Borromean windows of AAABC and its parts, in exponential wells

Particles move in the three-dimensional continuum at zero total momentum, with H = Σkᵢpᵢ² + gΣxᵢⱼ v(rᵢⱼ), p = −i∇ and v(r) = −exp(−r). Here k = ħ²/2m is 1/4 for A, 1 for B and 1 for C, and x is 0.32 for AA, 1 for AB, 1 for AC and 1.3 for BC. Like particles are bosons. For AAA, AAB, AAC, ABC, AAAB, AAAC, AABC and AAABC, numbered as written, bound the critical g above which H has negative spectrum. Which can be bound while none of their parts is?

Bounds are rounded outwards (lower ones down, upper ones up), which can only narrow a proved window. The table's ratios come from the printed bounds, and are also rounded outwards.

Counting nodes at zero energy shows that p² + gv first binds at g₀ ∈ [1.4457, 1.4458]. So a pair binds at g₀(kᵢ + kⱼ)/x, which is in [2.258, 2.260] for AA, [1.807, 1.808] for AB, [1.807, 1.808] for AC and [2.224, 2.225] for BC.
If the kinetic energy T is at least Σaᵢⱼpᵢⱼ², with each pᵢⱼ conjugate to rᵢⱼ, then H ≥ 0 for g ≤ g₀ min(a/x). The naive shares (kᵢ + kⱼ)/(number of bodies − 1) drop each pair's overall motion, and Hall and Post's (kᵢ + kⱼ)(mᵢ + mⱼ)/Σm do not. Better still, take a simplex with squared edges Dᵢⱼ, put (Dⱼₗ − Dᵢₗ)/2Dᵢⱼ of each spectator's pₗ into pᵢⱼ, match T whenever pᵢ = −pⱼ and the rest vanish, and tune D until a is nearly proportional to x. Shares and their equations are exact rationals, used unrounded, and decimals of a/x are rounded down. In the other direction, a trial state has negative energy above g = ⟨T⟩/⟨−Σxv⟩.

AAA. For AA, the naive a/x = 25/32 gives 1.129, and Hall and Post's 25/24 gives 1.505. A Gaussian with ⟨r²⟩ ≈ 15.1 has ⟨T⟩ ≤ 0.1494 and ⟨Σxv⟩ ≤ −0.06560, so its energy is negative from g = 2.278.

AAB. For AA and AB, the naive a/x = (25/32, 5/8) gives 0.903, and Hall and Post's (25/18, 25/36) gives 1.003. Edges D₁₂ = 14 and D₁₃ = 19 give p₁₂ = (p₁ − p₂)/2 and p₁₃ = (p₁ − p₃)/2 + (5/38)p₂. Matching needs
a₁₂ + 0.2715 a₁₃ ≈ 0.5
(1/4) a₁₂ + 1.3989 a₁₃ ≈ 1.25
so T ≈ 0.2706 p₁₂² + 0.8452 (p₁₃² + p₂₃²). Now a/x ≥ (0.8454, 0.8452), and nothing binds up to 1.221. A Gaussian with ⟨r²⟩ ≈ (12.0, 15.8) has ⟨T⟩ ≤ 0.2913 and ⟨Σxv⟩ ≤ −0.1574, so its energy is negative from g = 1.851.

AAC. For AA and AC, the naive a/x = (25/32, 5/8) gives 0.903, and Hall and Post's (25/18, 25/36) gives 1.003. Edges D₁₂ = 14 and D₁₃ = 19 give p₁₂ = (p₁ − p₂)/2 and p₁₃ = (p₁ − p₃)/2 + (5/38)p₂. Matching needs
a₁₂ + 0.2715 a₁₃ ≈ 0.5
(1/4) a₁₂ + 1.3989 a₁₃ ≈ 1.25
so T ≈ 0.2706 p₁₂² + 0.8452 (p₁₃² + p₂₃²). Now a/x ≥ (0.8454, 0.8452), and nothing binds up to 1.221. A Gaussian with ⟨r²⟩ ≈ (12.0, 15.8) has ⟨T⟩ ≤ 0.2913 and ⟨Σxv⟩ ≤ −0.1574, so its energy is negative from g = 1.851.

ABC. For AB, AC and BC, the naive a/x = (5/8, 5/8, 10/13) gives 0.903, and Hall and Post's (25/24, 25/24, 20/39) gives only 0.741. Edges D₁₂ = 18, D₁₃ = 18 and D₂₃ = 25 give p₁₂ = (p₁ − p₂)/2 + (7/36)p₃, p₁₃ = (p₁ − p₃)/2 + (7/36)p₂ and p₂₃ = (p₂ − p₃)/2. Matching needs
a₁₂ + 0.0934 a₁₃ + (1/4) a₂₃ ≈ 1.25
0.0934 a₁₂ + a₁₃ + (1/4) a₂₃ ≈ 1.25
0.4823 a₁₂ + 0.4823 a₁₃ + a₂₃ ≈ 2
so T ≈ 0.8800 p₁₂² + 0.8800 p₁₃² + 1.151 p₂₃². Now a/x ≥ (0.8800, 0.8800, 0.8855), and nothing binds up to 1.272. A Gaussian with ⟨r²⟩ ≈ (13.7, 13.7, 18.6) has ⟨T⟩ ≤ 0.4293 and ⟨Σxv⟩ ≤ −0.2221, so its energy is negative from g = 1.933.

AAAB. For AA and AB, the naive a/x = (25/48, 5/12) gives 0.602, and Hall and Post's (25/26, 0.4807) gives 0.694. Edges D₁₂ = 16 and D₁₄ = 21 give p₁₂ = (p₁ − p₂)/2 and p₁₄ = (p₁ − p₄)/2 + (5/42)(p₂ + p₃). Matching needs
(3/2) a₁₂ + 0.2902 a₁₄ ≈ 0.5
(1/2) a₁₂ + 1.7664 a₁₄ ≈ 1.25
so T ≈ 0.2078 (p₁₂² + p₁₃² + p₂₃²) + 0.6488 (p₁₄² + p₂₄² + p₃₄²). Now a/x ≥ (0.6493, 0.6488), and nothing binds up to 0.937. A Gaussian with ⟨r²⟩ ≈ (12.7, 16.2) has ⟨T⟩ ≤ 0.3814 and ⟨Σxv⟩ ≤ −0.2684, so its energy is negative from g = 1.422.

AAAC. For AA and AC, the naive a/x = (25/48, 5/12) gives 0.602, and Hall and Post's (25/26, 0.4807) gives 0.694. Edges D₁₂ = 16 and D₁₄ = 21 give p₁₂ = (p₁ − p₂)/2 and p₁₄ = (p₁ − p₄)/2 + (5/42)(p₂ + p₃). Matching needs
(3/2) a₁₂ + 0.2902 a₁₄ ≈ 0.5
(1/2) a₁₂ + 1.7664 a₁₄ ≈ 1.25
so T ≈ 0.2078 (p₁₂² + p₁₃² + p₂₃²) + 0.6488 (p₁₄² + p₂₄² + p₃₄²). Now a/x ≥ (0.6493, 0.6488), and nothing binds up to 0.937. A Gaussian with ⟨r²⟩ ≈ (12.7, 16.2) has ⟨T⟩ ≤ 0.3814 and ⟨Σxv⟩ ≤ −0.2684, so its energy is negative from g = 1.422.

AABC. For AA, AB, AC and BC, the naive a/x = (25/48, 5/12, 5/12, 20/39) gives 0.602, and Hall and Post's (5/4, 5/8, 5/8, 4/13) gives only 0.444. Edges D₁₂ = 27, D₁₃ = 40, D₁₄ = 40 and D₃₄ = 54 give p₁₂ = (p₁ − p₂)/2, p₁₃ = (p₁ − p₃)/2 + (13/80)p₂ + (7/40)p₄, p₁₄ = (p₁ − p₄)/2 + (13/80)p₂ + (7/40)p₃ and p₃₄ = (p₃ − p₄)/2. Matching needs
a₁₂ + 0.2278 a₁₃ + 0.2278 a₁₄ ≈ 0.5
(1/4) a₁₂ + 1.4389 a₁₃ + 0.1058 a₁₄ + (1/4) a₃₄ ≈ 1.25
(1/4) a₁₂ + 0.1058 a₁₃ + 1.4389 a₁₄ + (1/4) a₃₄ ≈ 1.25
0.9113 a₁₃ + 0.9113 a₁₄ + a₃₄ ≈ 2
so T ≈ 0.2080 p₁₂² + 0.6409 (p₁₃² + p₂₃²) + 0.6409 (p₁₄² + p₂₄²) + 0.8319 p₃₄². Now a/x ≥ (0.6499, 0.6409, 0.6409, 0.6399), and nothing binds up to 0.925. A Gaussian with ⟨r²⟩ ≈ (10.4, 14.8, 14.8, 19.5) has ⟨T⟩ ≤ 0.5316 and ⟨Σxv⟩ ≤ −0.3779, so its energy is negative from g = 1.407.

AAABC. For AA, AB, AC and BC, the naive a/x = (0.3906, 5/16, 5/16, 5/13) gives 0.451, and Hall and Post's (25/28, 0.4464, 0.4464, 0.2197) gives only 0.317. Edges D₁₂ = 31, D₁₄ = 44, D₁₅ = 44 and D₄₅ = 58 give p₁₂ = (p₁ − p₂)/2, p₁₄ = (p₁ − p₄)/2 + (13/88)(p₂ + p₃) + (7/44)p₅, p₁₅ = (p₁ − p₅)/2 + (13/88)(p₂ + p₃) + (7/44)p₄ and p₄₅ = (p₄ − p₅)/2. Matching needs
(3/2) a₁₂ + 0.2482 a₁₄ + 0.2482 a₁₅ ≈ 0.5
(1/2) a₁₂ + 1.8391 a₁₄ + 0.1165 a₁₅ + (1/4) a₄₅ ≈ 1.25
(1/2) a₁₂ + 0.1165 a₁₄ + 1.8391 a₁₅ + (1/4) a₄₅ ≈ 1.25
1.3032 a₁₄ + 1.3032 a₁₅ + a₄₅ ≈ 2
so T ≈ 0.1638 (p₁₂² + p₁₃² + p₂₃²) + 0.5124 (p₁₄² + p₂₄² + p₃₄²) + 0.5124 (p₁₅² + p₂₅² + p₃₅²) + 0.6646 p₄₅². Now a/x ≥ (0.5118, 0.5123, 0.5123, 0.5112), and nothing binds up to 0.739. A Gaussian with ⟨r²⟩ ≈ (11.2, 15.4, 15.4, 19.9) has ⟨T⟩ ≤ 0.6240 and ⟨Σxv⟩ ≤ −0.5557, so its energy is negative from g = 1.123.

Sums of correlated Gaussians (their number and time in brackets) give upper bounds. The last column is the critical g relative to the g at which one of the cluster's pairs first binds, so it is at most 1.
cluster | critical g ≥ | ≤, small basis | ≤, large basis | ratio
AAA | 1.505 | 1.810 (8, 0.3 s) | 1.807 (32, 3.2 s) | [0.665, 0.801]
AAB | 1.221 | 1.477 (8, 0.1 s) | 1.468 (32, 1.2 s) | [0.675, 0.813]
AAC | 1.221 | 1.477 (8, 0.1 s) | 1.468 (32, 1.2 s) | [0.675, 0.813]
ABC | 1.272 | 1.559 (8, 0.1 s) | 1.529 (32, 0.6 s) | [0.703, 0.847]
AAAB | 0.937 | 1.209 (6, 0.2 s) | 1.199 (28, 5.2 s) | [0.518, 0.664]
AAAC | 0.937 | 1.209 (6, 0.3 s) | 1.199 (28, 6.4 s) | [0.518, 0.664]
AABC | 0.925 | 1.197 (10, 0.3 s) | 1.186 (48, 7.2 s) | [0.511, 0.657]
AAABC | 0.739 | 0.993 (6, 0.6 s) | 0.978 (28, 12 s) | [0.408, 0.542]
AAA is bound with no bound part for 1.807 < g ≤ 2.258. AAB is bound with no bound part for 1.468 < g ≤ 1.807. AAC is bound with no bound part for 1.468 < g ≤ 1.807. ABC is bound with no bound part for 1.529 < g ≤ 1.807. AAAB is bound with no bound part for 1.199 < g ≤ 1.221. AAAC is bound with no bound part for 1.199 < g ≤ 1.221. AABC is bound with no bound part for 1.186 < g ≤ 1.221. AAABC has negative spectrum before any pair does, but AABC is only excluded up to 0.925, so which of them binds first is undecided.